Building Bazley's bound for ¹Σ⁺, ³Σ⁺ and ³Π in LiHeH₂⁵⁺ (line, R = 2.5 bohr)

Two electrons move in the continuum around fixed nuclei: Li, H(1), H(2) and He lie on a line in that order, with spacing R, where R = 2.5. In atomic units Ĥ = h₁ + h₂ + 1/r₁₂, with h = −∇²/2 − 3/r_Li − 1/r_H(1) − 1/r_H(2) − 2/r_He. Energies omit the nuclear repulsion, 1/2.5 + 2/2.5 + 3/2.5 + 2/5 + 3/5 + 6/7.5 = 4.2. The point group is C∞v, of whose rotations about the z axis only multiples of 45° are used to sort the states. In each of the sectors ¹Σ⁺ (totally symmetric), ³Σ⁺ and ³Π (transforming like x), the levels are E₀ ≤ E₁ ≤ …, with each multiplet counted once. Which configurations carry the lower bound on E₀?

Bounds are rounded outwards (lower ones down, upper ones up). Gaps and percentages come from the printed numbers.

The states of h below −0.97 are counted by the eigenvalues above 1 of its Birman–Schwinger kernel. Expanding that in 2024 Sturmians, with a bound on the rest, shows that eigenvalue number 29 is at most 0.985, so there are only 28: 12×σ + 6×π + 2×δ. Gaussian orbitals |i⟩ approximate those, and 5×σ + π more, marked °, allow for correlation. Bounds on their residuals prove h ≥ Σ eᵢ|i⟩⟨i| − 0.97(1 − P), where P projects on all 35. These are the main ones used below, with their radius about the centre of charge, their mean inverse distance from each kind of centre (which shows where they sit) and their e:

orbital | √⟨r²⟩ | ⟨1/r_Li⟩ | ⟨1/r_H(1)⟩ | ⟨1/r_H(2)⟩ | ⟨1/r_He⟩ | e
1σ | 3.25 | 3.01 | 0.40 | 0.20 | 0.13 | −5.384
2σ | 4.28 | 0.14 | 0.20 | 0.42 | 1.97 | −3.016
3σ | 1.82 | 0.50 | 1.04 | 0.41 | 0.20 | −2.519
4σ | 2.38 | 0.30 | 0.44 | 1.03 | 0.41 | −2.200
1π | 3.3 | 0.74 | 0.41 | 0.21 | 0.14 | −1.980
5σ | 4.3 | 0.78 | 0.31 | 0.18 | 0.12 | −1.820
6σ | 2.7 | 0.58 | 0.70 | 0.44 | 0.27 | −1.783
2π | 3.1 | 0.27 | 0.39 | 0.43 | 0.30 | −1.595
3π | 3.8 | 0.27 | 0.34 | 0.35 | 0.39 | −1.444
9σ | 5.2 | 0.19 | 0.23 | 0.34 | 0.51 | −1.247
5π | 4.7 | 0.34 | 0.28 | 0.20 | 0.14 | −1.140
10σ | 4.3 | 0.33 | 0.32 | 0.30 | 0.29 | −1.089
11σ | 6.1 | 0.37 | 0.22 | 0.15 | 0.11 | −1.028
6π | 5.0 | 0.23 | 0.25 | 0.25 | 0.20 | −1.003
13σ° | 2.8 | 0.57 | 1.10 | 1.06 | 0.34 | −0.776
7π° | 3.7 | 1.35 | 0.36 | 0.20 | 0.14 | −0.444
15σ° | 3.2 | 1.91 | 0.46 | 0.28 | 0.24 | −0.218
16σ° | 4.0 | 1.85 | 0.60 | 0.30 | 0.17 | −0.135

Without repulsion a configuration has its bare energy, the sum of its e. A state with an electron outside P is only known to lie above −5.384 − 0.97 = −6.354, a ceiling on every bound from these orbitals. Bazley's projection restores part of the repulsion: by Cauchy–Schwarz, 1/r₁₂ is at least the operator that is (Q r₁₂ Q)⁻¹ on a set Q of configurations and 0 elsewhere, so that replacement lowers every level. A bound is set either by an eigenvalue of the matrix inside Q or by something left outside. Q starts from the lowest configuration. Each later step adds the lowest one outside if that holds the bound down, and otherwise the one that gains most at that step. The first few give a certificate: with their bare energies D on a diagonal and a rounded matrix M ≥ Q r₁₂ Q, completing squares in D + M⁻¹ − x leaves as many negative ones as there are eigenvalues below x. That is done with the exact M⁻¹ and shown rounded, without terms under 0.0005, and rounding M and x can leave it a little below the table's row for the same configurations. The conclusions use each table's last row, and not these short certificates.

¹Σ⁺ has 17·18/2 (σ⊗σ) + 7·8/2 (π⊗π) + 2·3/2 (δ⊗δ) = 184 configurations. From above, 128 correlated Gaussians give −9.0195, which leaves 1.7485 to recover from bare (1σ)².

added to Q | its bare energy | bound set by | E₀ ≥ | recovered
(1σ)² | −5.384 − 5.384 = −10.768 | Q's matrix | −9.395 | 78.5%
1σ 5σ | −5.384 − 1.820 = −7.204 | Q's matrix | −9.369 | 80.0%
1σ 16σ° | −5.384 − 0.135 = −5.519 | Q's matrix | −9.349 | 81.2%
1σ 15σ° | −5.384 − 0.218 = −5.602 | Q's matrix | −9.336 | 81.9%
1σ 11σ | −5.384 − 1.028 = −6.412 | Q's matrix | −9.324 | 82.6%
1σ 13σ° | −5.384 − 0.776 = −6.160 | Q's matrix | −9.311 | 83.3%
1σ 10σ | −5.384 − 1.089 = −6.473 | Q's matrix | −9.304 | 83.7%
all 184 |  | Q's matrix | −9.197 | 89.8%

For the first three, with x = −9.352:

rows of M | rows of M⁻¹, to four decimals | diagonal of D + M⁻¹ − x
0.729  −0.177  −0.122 | 1.4290  0.1549  0.1171 | 0.0130
−0.177  1.882  −0.330 | 0.1549  0.5646  0.1066 | 2.7126
−0.122  −0.330  1.925 | 0.1171  0.1066  0.5452 | 4.3782

The quadratic form is about 4.378(v₃ + 0.027v₁ + 0.024v₂)² + 2.710(v₂ + 0.056v₁)² + 0.0013v₁². Outside Q nothing is below 1σ 2σ at −8.400, so E₀ ≥ −9.352, against the table's −9.349.

³Σ⁺ has 17·16/2 (σ⊗σ) + 7·6/2 (π⊗π) + 2·1/2 (δ⊗δ) = 158 configurations. From above, 256 correlated Gaussians give −8.2456, which leaves 0.1544 to recover from bare 1σ 2σ.

added to Q | its bare energy | bound set by | E₀ ≥ | recovered
1σ 2σ | −5.384 − 3.016 = −8.400 | Q's matrix | −8.266 | 86.8%
1σ 4σ | −5.384 − 2.200 = −7.584 | Q's matrix | −8.266 | 86.8%
1σ 9σ | −5.384 − 1.247 = −6.631 | Q's matrix | −8.266 | 86.8%
2σ 6σ | −3.016 − 1.783 = −4.799 | Q's matrix | −8.266 | 86.8%
2σ 5σ | −3.016 − 1.820 = −4.836 | Q's matrix | −8.265 | 87.4%
2σ 15σ° | −3.016 − 0.218 = −3.234 | Q's matrix | −8.265 | 87.4%
2σ 3σ | −3.016 − 2.519 = −5.535 | Q's matrix | −8.265 | 87.4%
all 158 |  | Q's matrix | −8.265 | 87.4%

For the first three, with x = −8.266:

rows of M | rows of M⁻¹, to four decimals | diagonal of D + M⁻¹ − x
7.45  −0.31  −0.29 | 0.1348  0.0088  0.0050 | 0.0008
−0.31  4.64  0.22 | 0.0088  0.2164  −0.0060 | 0.8984
−0.29  0.22  7.49 | 0.0050  −0.0060  0.1339 | 1.7689

The quadratic form is about 1.769(v₃ + 0.003v₁ − 0.003v₂)² + 0.898(v₂ + 0.010v₁)² + 0.0007v₁². Outside Q nothing is below 1σ 3σ at −7.903, so E₀ ≥ −8.266.

³Π has 17·7 (σ⊗π) + 7·2 (π⊗δ) = 133 configurations. From above, 256 correlated Gaussians give −6.7982, which leaves 0.5658 to recover from bare 1σ 1π.

added to Q | its bare energy | bound set by | E₀ ≥ | recovered
1σ 1π | −5.384 − 1.980 = −7.364 | 1σ 2π | −6.979 | 68.0%
1σ 2π | −5.384 − 1.595 = −6.979 | Q's matrix | −6.836 | 93.3%
1σ 5π | −5.384 − 1.140 = −6.524 | Q's matrix | −6.831 | 94.2%
1σ 7π° | −5.384 − 0.444 = −5.828 | 1σ 3π | −6.828 | 94.7%
1σ 3π | −5.384 − 1.444 = −6.828 | Q's matrix | −6.828 | 94.7%
1π 5σ | −1.980 − 1.820 = −3.800 | Q's matrix | −6.826 | 95.1%
1σ 6π | −5.384 − 1.003 = −6.387 | Q's matrix | −6.825 | 95.3%
all 133 |  | Q's matrix | −6.820 | 96.1%

For the first three, with x = −6.832:

rows of M | rows of M⁻¹, to four decimals | diagonal of D + M⁻¹ − x
1.820  −0.407  −0.406 | 0.5732  0.0477  0.0586 | 0.0412
−0.407  4.736  0.128 | 0.0477  0.2153  −0.0021 | 0.0683
−0.406  0.128  3.869 | 0.0586  −0.0021  0.2647 | 0.5727

The quadratic form is about 0.573(v₃ + 0.102v₁ − 0.004v₂)² + 0.0683(v₂ + 0.701v₁)² + 0.0016v₁². Outside Q nothing is below 1σ 3π at −6.828, so E₀ ≥ −6.832, against the table's −6.831.

Taking out of the full Q every configuration with an orbital of one symmetry lowers the bounds by:

orbitals | ¹Σ⁺ | ³Σ⁺ | ³Π
σ | 1.571 (to bare (1σ)²) | 0.135 (to bare 1σ 2σ) | 0.544 (to bare 1σ 1π)
π | 0.032 | under 0.001 | 0.544 (to bare 1σ 1π)
δ | under 0.001 | under 0.001 | under 0.001

The full bounds took 51 s. In the vector that attains each (uncertified), the slack comes from the projected repulsion and from replacing h by e. Those two parts reach from the unrounded bound up to that vector's own true energy, and so need not add up to the gap to the Gaussians' upper bound. That gap is also given relative to the ionization energy (the ion's ground energy, from a separate trial function, less this level's upper bound: −5.368 + 9.019 = 3.651 for ¹Σ⁺, −5.368 + 8.245 = 2.877 for ³Σ⁺, −5.368 + 6.798 = 1.430 for ³Π).

sector | leading weights | true − projected repulsion | ⟨h₁ + h₂⟩ − bare | gap
¹Σ⁺ | (1σ)² 0.980, 1σ 5σ 0.0068 | 1.6481 − 1.4892 = 0.1589 | 0.0406 | 0.1775 (4.9%)
³Σ⁺ | 1σ 2σ 0.999 | 0.1353 − 0.1352 = 0.0001 | 0.0195 | 0.0194 (0.67%)
³Π | 1σ 1π 0.524, 1σ 2π 0.459, 1σ 5π 0.0091 | 0.3603 − 0.3545 = 0.0058 | 0.0182 | 0.0218 (1.5%)